Error bounds on the C9–C10 π bond order in pyracylene

Pyracylene, C₁₄H₈, has the SMILES C1=Cc2ccc3C=Cc4ccc1c2c34, whose order numbers its heavy atoms. It is held planar, with these (y, z) in Å and their images under y → −y and z → −z: C1 (0.68, 2.85), C3 (−1.18, 1.44), C4 (−2.37, 0.73), C13 (0, 0.68). Hydrogens lie on the outer bisectors, with C–H = 1.09 Å. Ĥ is the Coulomb Hamiltonian of 8 of its 14 valence π electrons (84 electrons in all are frozen) in 9 orbitals: π₄² π₅² π₆² π₇² of Hartree–Fock (RHF) in 6-31G, and the lowest 5 of the 7 virtual π combinations closest to the STO-3G space. Its rounded integrals define a finite-basis problem, not the continuum one. Energies are in mEh, with totals counted from E(RHF) = −534.571 Eh. The Fock levels are π₄ −367, π₅ −316 (21% each on C13 and C14), π₆ −312, π₇ −275, π₈ 90, π₉ 217 (19% each on C13 and C14), π₁₀ 234, π₁₁ 312 and π₁₂ 359. Percentages are uncertified weights of orbitals on atoms and, below, of vectors in excitations i → a of the RHF determinant (only the largest are listed).

ψ is the lowest of 1368 ¹Ag states (in D₂h), and A is the C9–C10 π bond order, ½(u†v + v†u) summed over spin, for their atomic p_x orbitals u and v, averaged over its D₂h images. Operators are projected on these states. Atomic orbitals are the valence STO-3G functions, projected on all valence π orbitals, inactive ones included, and Löwdin-orthogonalized. Enclose ⟨A⟩ in ψ from the means E, a and standard deviations σ, Δ of Ĥ, A in trial states φ: the normalized Møller–Plesset wavefunctions through a given order. A sharp floor under the second level may be used. Bounds are rounded outwards. Widths are taken from the printed bounds; other table entries, intermediate steps and diagnostics use unrounded values.

As an exception, ratios quoted in the text come from the printed numbers. Bounds on sin θ are rounded up, and the worst-case cos θ down.

The one-electron matrix of A has the rounded eigenvalues −0.122, −0.118, −0.039 (×2), 0, 0.002, 0.059, 0.07, 0.125, and the frozen electrons add 0.428. Filling the unrounded ones from either end with 4 pairs gives A₋ = −0.21 ≤ A ≤ A₊ = 0.95. Shell by shell, RHF gives 0.4280 (frozen electrons) + 2×0.0033 (π₄) + 2×0.0054 (π₅) + 2×0.1048 (π₆) + 2×0.0470 (π₇) ≈ 0.749. The determinant's Δ² = 2×0.0747² (π₅ → π₁₁) + 2×0.0538² (π₆ → π₁₀) + 2×0.0445² (π₇ → π₉) + 2×0.0322² (π₄ → π₁₁) ≈ 0.152², and its σ² = 214² is 10% π₅ π₆ → π₈ π₉, 8.9% π₄ π₇ → π₁₀ π₁₂ and 7.6% π₅² → π₉². The second ¹Ag level (67% π₇² → π₈²), rounded down, is β = 213. A verified Cholesky factorization of Ĥ − β plus a rank-one term proves that only ψ lies below it (this step needs the whole matrix, and is not timed below).

Write ψ = φ cos θ + χ sin θ, with χ ⊥ φ. Any admixture of levels above β adds to the spread of φ's energy, so (Temple, Eckart) tan θ ≤ σ/(β − E), which for order 1 is 81.34/(213 + 53.1): at worst, sin θ = 0.293 and cos θ = 0.9561. If B ⪰ 0 has mean b in φ, Cauchy–Schwarz gives ⟨B⟩ ≥ ⟨ψ|B|φ⟩²/b ≥ (b cos θ − Δ sin θ)²/b for a positive bracket (Weinhold). Here a = 0.741 and Δ = 0.1599. For B = A + 0.21 the bracket is 0.951×0.9561 − 0.1599×0.293 = 0.862, so ⟨A⟩ ≥ −0.21 + 0.862²/0.951 ≈ 0.57. For B = 0.95 − A the bracket is 0.209×0.9561 − 0.1599×0.293 = 0.153, so ⟨A⟩ ≤ 0.95 − 0.153²/0.209 ≈ 0.84.

The same steps for each trial state, with the milliseconds taken to find it, give:
φ | dimension | ms | E | σ | a | Δ | sin θ ≤ | lower | upper
RHF | 1 | <0.1 | 0.0 | 214 | 0.749 | 0.152 | 0.710 | 0.12 | A₊
order 1 | 66 | 1 | −53.1 | 81.3 | 0.741 | 0.160 | 0.293 | 0.57 | 0.84
order 2 | 717 | 2 | −60.5 | 38.2 | 0.735 | 0.165 | 0.139 | 0.67 | 0.79
order 3 | 1322 | 3 | −62.1 | 19.3 | 0.732 | 0.167 | 0.0699 | 0.703 | 0.756
order 4 | 1368 | 3 | −62.4 | 9.88 | 0.731 | 0.168 | 0.0359 | 0.717 | 0.743
order 6 | 1368 | 4 | −62.6 | 2.60 | 0.7298 | 0.169 | 0.00946 | 0.7265 | 0.7331
order 8 | 1368 | 6 | −62.6 | 0.687 | 0.7297 | 0.169 | 0.00250 | 0.7288 | 0.7306

The RHF value, 0.74893, is first excluded by order 4, and order 8 proves that correlation in this space lowers ⟨A⟩ by 0.0183 to 0.0202. The width at order 8 is 9.4% of 0.0192, the distance from RHF's 0.7489 to the uncertified true 0.7297.

Diagonalization (uncertified) gives E₀ = −62.57 and ⟨A⟩ = 0.72968, and locates the slack. For some of the trial states, the table compares the bound on sin θ that an exact E₀ would allow with the true value, and then shows what the error χ is made of and how much it changes ⟨A⟩:
φ | E − E₀ | Eckart's √((E − E₀)/(β − E₀)) | true sin θ | χ | unsigned cosine of χ and (A − a)φ | linear term, sin 2θ ⟨χ, Aφ⟩ | ⟨A⟩ − a
order 1 | 9.5 | 0.19 | 0.13 | 76% doubles | 0.22 | −0.0086 | −0.012
order 2 | 2.1 | 0.087 | 0.061 | 68% doubles | 0.21 | −0.0041 | −0.0049
order 3 | 0.52 | 0.044 | 0.030 | 62% doubles | 0.18 | −0.0018 | −0.0020
order 4 | 0.13 | 0.022 | 0.015 | 58% doubles | 0.15 | −0.00078 | −0.00084
order 6 | 0.0090 | 0.0058 | 0.0041 | 53% doubles | 0.11 | −0.00015 | −0.00015

At order 2, the bound on sin θ is 2.3 times the truth: it allows for an error only 276 above E₀, while the root-mean-square excitation is 629. For order 2, (A − a)φ is 85% singles and χ mainly doubles, and taking the two as parallel overstates the linear term 4.8-fold.

With order 8's sin θ ≤ 0.00250, the same quantity at some other places (* averaged over equivalent places) is bounded too:
place | range | RHF | a | Δ | lower | upper
C1–C2* | [−0.54, 0.99] | 0.9155 | 0.8848 | 0.174 | 0.8839 | 0.8857
C2–C3* | [−0.37, 0.93] | 0.2838 | 0.2937 | 0.182 | 0.2928 | 0.2947
C4–C5* | [−0.31, 0.98] | 0.5311 | 0.5271 | 0.202 | 0.5261 | 0.5282
C12–C13* | [−0.032, 0.681] | 0.4836 | 0.4782 | 0.169 | 0.4773 | 0.4791
C13–C14 | [−0.25, 0.92] | 0.6211 | 0.6120 | 0.275 | 0.6106 | 0.6135

This proves the order C2–C3 < C12–C13 < C4–C5 < C13–C14 < C9–C10 < C1–C2.